Is there a gap in a qubit chain with the moves 010 ↔ 100 and 011 ↔ 101?

Each site of an infinite chain has the states |0⟩, |1⟩, and H = Σhᵢ, where hᵢ acts on 3 consecutive sites as 3P₁ + 2P₂ + P₃, with orthogonal projectors on
P₁: 3|010⟩ − |100⟩
P₂: 2|011⟩ − |101⟩
P₃: |001⟩
Bound Δ, the infimum of the positive spectrum over all finite defects and domain walls between zero-energy states.

All bounds are rounded outwards (lower ones down, upper ones up). The percentage width comes from the printed bounds, as does the percentage after “at least”, which is rounded down.

The moves conserve the count N(1). Up to period 3, the repeating patterns on which no term acts are 0 and 1.

Upper bounds. H maps a finite defect in such patterns only to other shapes and positions of it, and any positive level among these is at least Δ (z is the Bloch phase per step, tried at ±1). A search of hundreds of defects for low levels gave these examples:
- …000 1 000… only hops, in steps of 1. On it 10H = 40 − 9z − 9z⁻¹. At z = 1 this is 11/5.
- …111 0 111… only hops, in steps of 1. On it 5H = 10 − 4z − 4z⁻¹. At z = 1 this is 2/5.
- …111 01111101 000… reaches more than 1000 shapes. Keeping 3, 10, 40, 200, 1000 of them, always adding the narrowest neighbour (widths up to 8, 8, 8, 9, 11), and minimizing ⟨H²⟩/⟨H⟩, which ignores zero modes, gives Δ ≤ 4.88, 0.470, 0.0169, 0.01000, 0.00945.

On 4 sites, h₁+h₂ splits the strings on which it acts into connected classes:
0001: 1
0010 0100 1000: [[37,−9,0], [−9,30,−9], [0,−9,3]]/10, characteristic polynomial 100x³ − 700x² + 1149x − 9, eigenvalues 0.00787, 2.61, 4.38
0011 0101 1001: [[26,−8,0], [−8,31,−9], [0,−9,13]]/10, characteristic polynomial 50x³ − 350x² + 701x − 377, eigenvalues 0.866, 2.23, 3.90
0110 1010 1100: [[16,−8,0], [−8,31,−9], [0,−9,3]]/10, characteristic polynomial x(25x² − 125x + 123), eigenvalues 0, (25 − √133)/10, (25 + √133)/10
0111 1011 1101: [[8,−4,0], [−4,10,−4], [0,−4,2]]/5, eigenvalues 0, 6/5, 14/5

On 5 sites, h₁+h₂+h₃ has these lowest classes:
00001: 1
00010 00100 01000 10000: [[37,−9,0,0], [−9,40,−9,0], [0,−9,30,−9], [0,0,−9,3]]/10, characteristic polynomial 50x⁴ − 550x³ + 1934x² − 2181x + 18, eigenvalues 0.00831, 2.46, 3.49, 5.04
00110 01010 01100 10010 10100 11000: [[26,−8,0,0,0,0], [−8,58,−9,−9,0,0], [0,−9,19,0,−8,0], [0,−9,0,40,−9,0], [0,0,−8,−9,34,−9], [0,0,0,0,−9,3]]/10, eigenvalues 0.00870, 1.36, 2.44, 3.17, …
00111 01011 01101 10011 10101 11001: [[26,−8,0,0,0,0], [−8,47,−8,−9,0,0], [0,−8,20,0,−8,0], [0,−9,0,29,−8,0], [0,0,−8,−8,35,−9], [0,0,0,0,−9,13]]/10, eigenvalues 0.791, 1.50, 2.35, 2.63, …
01110 10110 11010 11100: [[16,−8,0,0], [−8,20,−8,0], [0,−8,31,−9], [0,0,−9,3]]/10, characteristic polynomial x(25x³ − 175x² + 357x − 198), eigenvalues 0, 0.902, 2.33, 3.77
01111 10111 11011 11101: [[8,−4,0,0], [−4,10,−4,0], [0,−4,10,−4], [0,0,−4,2]]/5, characteristic polynomial x(x − 2)(25x² − 100x + 68), eigenvalues 0, (10 − 4√2)/5, 2, (10 + 4√2)/5

Lower bounds. Let εₘ be the least nonzero level of m consecutive terms with open ends. Terms more than 2 apart commute, so their products are ≥ 0, and ‖h‖ ≤ 3. Squaring the block and adding its translates, as Knabe did, then gives Δ ≥ (mεₘ − 2² × 3)/(m − 2), which no length below makes positive. More flexibly, a semidefinite program makes Σᵢⱼhᵢhⱼ/(m − |i − j|) − γΣhᵢ/m + Y⊗1 − 1⊗Y ≥ 0 on the block, where Y acts on the excited states of m − 1 terms, within each class of strings that they connect. Over all translates Y cancels and only distant products are missing, so H² ≥ γH and Δ ≥ γ.
m | largest matrix | εₘ ≥ | in the class of | unknowns in Y | γ | seconds
3 | 6 | 0.00831 | 00010 | 19 | fails (≈ −0.16) | 0.02
4 | 10 | 0.00833 | 000010 | 75 | fails (≈ −0.0016) | 0.03
5 | 20 | 0.00834 | 0000010 | 271 | 0.00744 | 0.1
6 | 35 | 0.00834 | 00000010 | 973 | 0.00902 | 0.5
7 | 70 | 0.00834 | 000000010 | 3543 | 0.00932 | 9
8 | 126 | 0.00834 | 0000000010 | – | not run | 0.05
9 | 252 | 0.00834 | 00000000010 | – | not run | 0.2

What mattered at m = 6. Each version of that inequality is limited by a worst block state (uncertified), whose products at distance 0, 1, … add up to about the best γ, in units of its energy. With Y = 0 it has ≈0, ≈0, <1, 6, 68, 26% of its energy on successive terms, whereas Y forces equal shares.
version | % of its energy in the leading parts of h | products by distance | γ
Y = 0 | P₃: 65, P₁: 33, P₂: 2 | 1.685, −1.916, −0.118, 0.015, 0.001, ≈0 | none
no products beyond distance 2 | P₃: 65, P₁: 33, P₂: 2 | 1.681, −1.728, 0.029 | none
full | P₃: 65, P₁: 33, P₂: 2 | 1.6767, −1.7242, 0.0399, 0.0160, 0.0005, ≈0 | 0.00902

So 0.00932 ≤ Δ ≤ 0.00945, a width of 1.4% of the upper bound. The level ε₉ ≤ 0.00835, with 67, 31, 2, <1, ≈0, ≈0, ≈0, ≈0, ≈0% of its energy on successive terms, lies at least 10% below Δ: the ends put it inside the bulk gap.